Completing the square for a cosine potential between two walls

(a) A particle on 0 < θ < π, with ψ = 0 at both ends, has H = −d²/dθ² + V with V = cos 2θ − 10 cos 4θ (ħ²/2m = 1). E₀ is its lowest energy. Bound E₀ from below by factorizing H, and from above by a trial state.
(b) As in (a), with V = 6 cos 2θ − 10 cos 4θ.

Bounds are rounded outwards (lower ones down, upper ones up). Gaps, and the percentages by which bounds miss, come from the rounded numbers as printed.

(a) Writing ψ = f(θ) sin θ turns H into −∇² + V on f, where ∇²f = f″ + 2f′ cot θ, with weight sin²θ, and V gains the constant 1. With c = cos θ ∈ [−1, 1] and the constant 1 included, V = −80c⁴ + 82c² − 10.

For real W(θ), integrating ‖f′ + Wf‖² by parts gives H = A†A + U, with A = d/dθ + W and U = V + div W − W², where div W = W′ + 2W cot θ. As A†A ≥ 0, E₀ ≥ inf U, and a number lies under U if the difference can be written with no negative term.

With W = ac sin θ, U = (a² − 80)c⁴ + (−a² + 4a + 82)c² − a − 10, and inf U is largest near a = −0.500. For W = −(c/2) sin θ,
  div W = 1/2 − 2c² and W² = c²/4 − c⁴/4
  U = −319c⁴/4 + 319c²/4 − 19/2
  U + 19/2 = 319c²/4 − 319c⁴/4 = (319/4)c²(1 − c²) ≥ 0
so E₀ ≥ −19/2 = −9.5.

With W = (bc³ + ac) sin θ, U = b²c⁸ + (2ab − b²)c⁶ + (a² − 2ab + 6b − 80)c⁴ + (−a² + 4a − 3b + 82)c² − a − 10, and inf U is largest near a = −6.58 and b = 8.01. For W = (8c³ − 13c/2) sin θ,
  div W = 48c⁴ − 50c² + 13/2 and W² = −64c⁸ + 168c⁶ − 585c⁴/4 + 169c²/4
  U = 64c⁸ − 168c⁶ + 457c⁴/4 − 41c²/4 − 7/2
  U + 15/4 = 64c⁸ − 168c⁶ + 457c⁴/4 − 41c²/4 + 1/4 = (c² − 1/20)²[(1 − c²)(488/5 − 64c²) + 131/2525] + (2809/10100)(c² − 77/530)² ≥ 0
so E₀ ≥ −15/4 = −3.75.

Upper bound. The mean energy of any trial state is at least E₀. Take f = 1 − c², so that f′ = 2c sin θ. Averaging over the normalized measure, ⟨cⁿ⁺²⟩/⟨cⁿ⟩ = (n + 1)/(n + 4) and odd moments vanish, so ⟨c²⟩ = 1/4, ⟨c⁴⟩ = 1/8, ⟨c⁶⟩ = 5/64 and ⟨c⁸⟩ = 7/128. Then
  norm = ⟨c⁴ − 2c² + 1⟩ = 1/8 − 1/2 + 1 = 5/8
  kinetic = ⟨−4c⁴ + 4c²⟩ = −1/2 + 1 = 1/2
  potential = ⟨−80c⁸ + 242c⁶ − 254c⁴ + 102c² − 10⟩ = −35/8 + 605/32 − 127/4 + 51/2 − 10 = −55/32
and E₀ ≤ (1/2 − 55/32)/(5/8) = −39/20 = −1.95.

A more flexible state does better. Take f = 1 − 5c²/2 + 2c⁴, so that f′ = (5c − 8c³) sin θ. With ⟨c¹⁰⟩ = 21/512 and ⟨c¹²⟩ = 33/1024 as well,
  norm = ⟨4c⁸ − 10c⁶ + 41c⁴/4 − 5c² + 1⟩ = 7/32 − 25/32 + 41/32 − 5/4 + 1 = 15/32
  kinetic = ⟨−64c⁸ + 144c⁶ − 105c⁴ + 25c²⟩ = −7/2 + 45/4 − 105/8 + 25/4 = 7/8
  potential = ⟨−320c¹² + 1128c¹⁰ − 1680c⁸ + 2681c⁶/2 − 1185c⁴/2 + 132c² − 10⟩ = −165/16 + 2961/64 − 735/8 + 13405/128 − 1185/16 + 33 − 10 = −289/128
and E₀ ≤ (7/8 − 289/128)/(15/32) = −59/20 = −2.95.

So −3.75 ≤ E₀ ≤ −2.95, a gap of 10% of the zero-point energy (7.90). Numerically (uncertified) E₀ ≈ −3.100. On the same scale the lower bounds −9.50 and −3.75 miss it by 81% and 8.2%, and the upper bounds −1.95 and −2.95 by 15% and 1.9%. In the numerical state, and for the last W, ⟨A†A⟩ makes up 15% of E₀ + 15/4 and ⟨U + 15/4⟩ the other 85%.

(b) With c = cos θ ∈ [−1, 1] and the constant 1 included, V = −80c⁴ + 92c² − 15.

With W = ac sin θ, U = (a² − 80)c⁴ + (−a² + 4a + 92)c² − a − 15, and inf U is largest near a = −3.00. For W = −3c sin θ,
  div W = 3 − 12c² and W² = 9c² − 9c⁴
  U = −71c⁴ + 71c² − 12
  U + 12 = 71c² − 71c⁴ = 71c²(1 − c²) ≥ 0
so E₀ ≥ −12.

With W = (bc³ + ac) sin θ, U = b²c⁸ + (2ab − b²)c⁶ + (a² − 2ab + 6b − 80)c⁴ + (−a² + 4a − 3b + 92)c² − a − 15, and inf U is largest near a = −7.35 and b = 5.73. For W = (6c³ − 29c/4) sin θ,
  div W = 36c⁴ − 47c² + 29/4 and W² = −36c⁸ + 123c⁶ − 2233c⁴/16 + 841c²/16
  U = 36c⁸ − 123c⁶ + 1529c⁴/16 − 121c²/16 − 31/4
  U + 159/20 = (c² − 1/24)²[(1 − c²)(84 − 36c²) + 19/16] + (5/16)(c² − 49/120)² ≥ 0
so E₀ ≥ −159/20 = −7.95.

Upper bound. Take f = 1 − c², so that f′ = 2c sin θ. Averaging over the normalized measure, ⟨cⁿ⁺²⟩/⟨cⁿ⟩ = (n + 1)/(n + 4) and odd moments vanish, so ⟨c²⟩ = 1/4, ⟨c⁴⟩ = 1/8, ⟨c⁶⟩ = 5/64 and ⟨c⁸⟩ = 7/128. Then
  norm = ⟨c⁴ − 2c² + 1⟩ = 1/8 − 1/2 + 1 = 5/8
  kinetic = ⟨−4c⁴ + 4c²⟩ = −1/2 + 1 = 1/2
  potential = ⟨−80c⁸ + 252c⁶ − 279c⁴ + 122c² − 15⟩ = −35/8 + 315/16 − 279/8 + 61/2 − 15 = −65/16
and E₀ ≤ (1/2 − 65/16)/(5/8) = −57/10 = −5.7.

A more flexible state does better. Take f = 1 − 8c²/3 + 2c⁴, so that f′ = (16c/3 − 8c³) sin θ. With ⟨c¹⁰⟩ = 21/512 and ⟨c¹²⟩ = 33/1024 as well,
  norm = ⟨4c⁸ − 32c⁶/3 + 100c⁴/9 − 16c²/3 + 1⟩ = 7/32 − 5/6 + 25/18 − 4/3 + 1 = 127/288
  kinetic = ⟨−64c⁸ + 448c⁶/3 − 1024c⁴/9 + 256c²/9⟩ = −7/2 + 35/3 − 128/9 + 64/9 = 19/18
  potential = ⟨−320c¹² + 3664c¹⁰/3 − 17372c⁸/9 + 14480c⁶/9 − 2212c⁴/3 + 172c² − 15⟩ = −165/16 + 1603/32 − 30401/288 + 4525/36 − 553/6 + 43 − 15 = −17/4
and E₀ ≤ (19/18 − 17/4)/(127/288) = −920/127 < −7.24.

So −7.95 ≤ E₀ ≤ −7.24, a gap of 8.3% of the zero-point energy (8.58). Numerically (uncertified) E₀ ≈ −7.418. On the same scale the lower bounds −12.00 and −7.95 miss it by 53% and 6.2%, and the upper bounds −5.70 and −7.24 by 20% and 2.1%. In the numerical state, and for the last W, ⟨A†A⟩ makes up 11% of E₀ + 159/20 and ⟨U + 159/20⟩ the other 89%.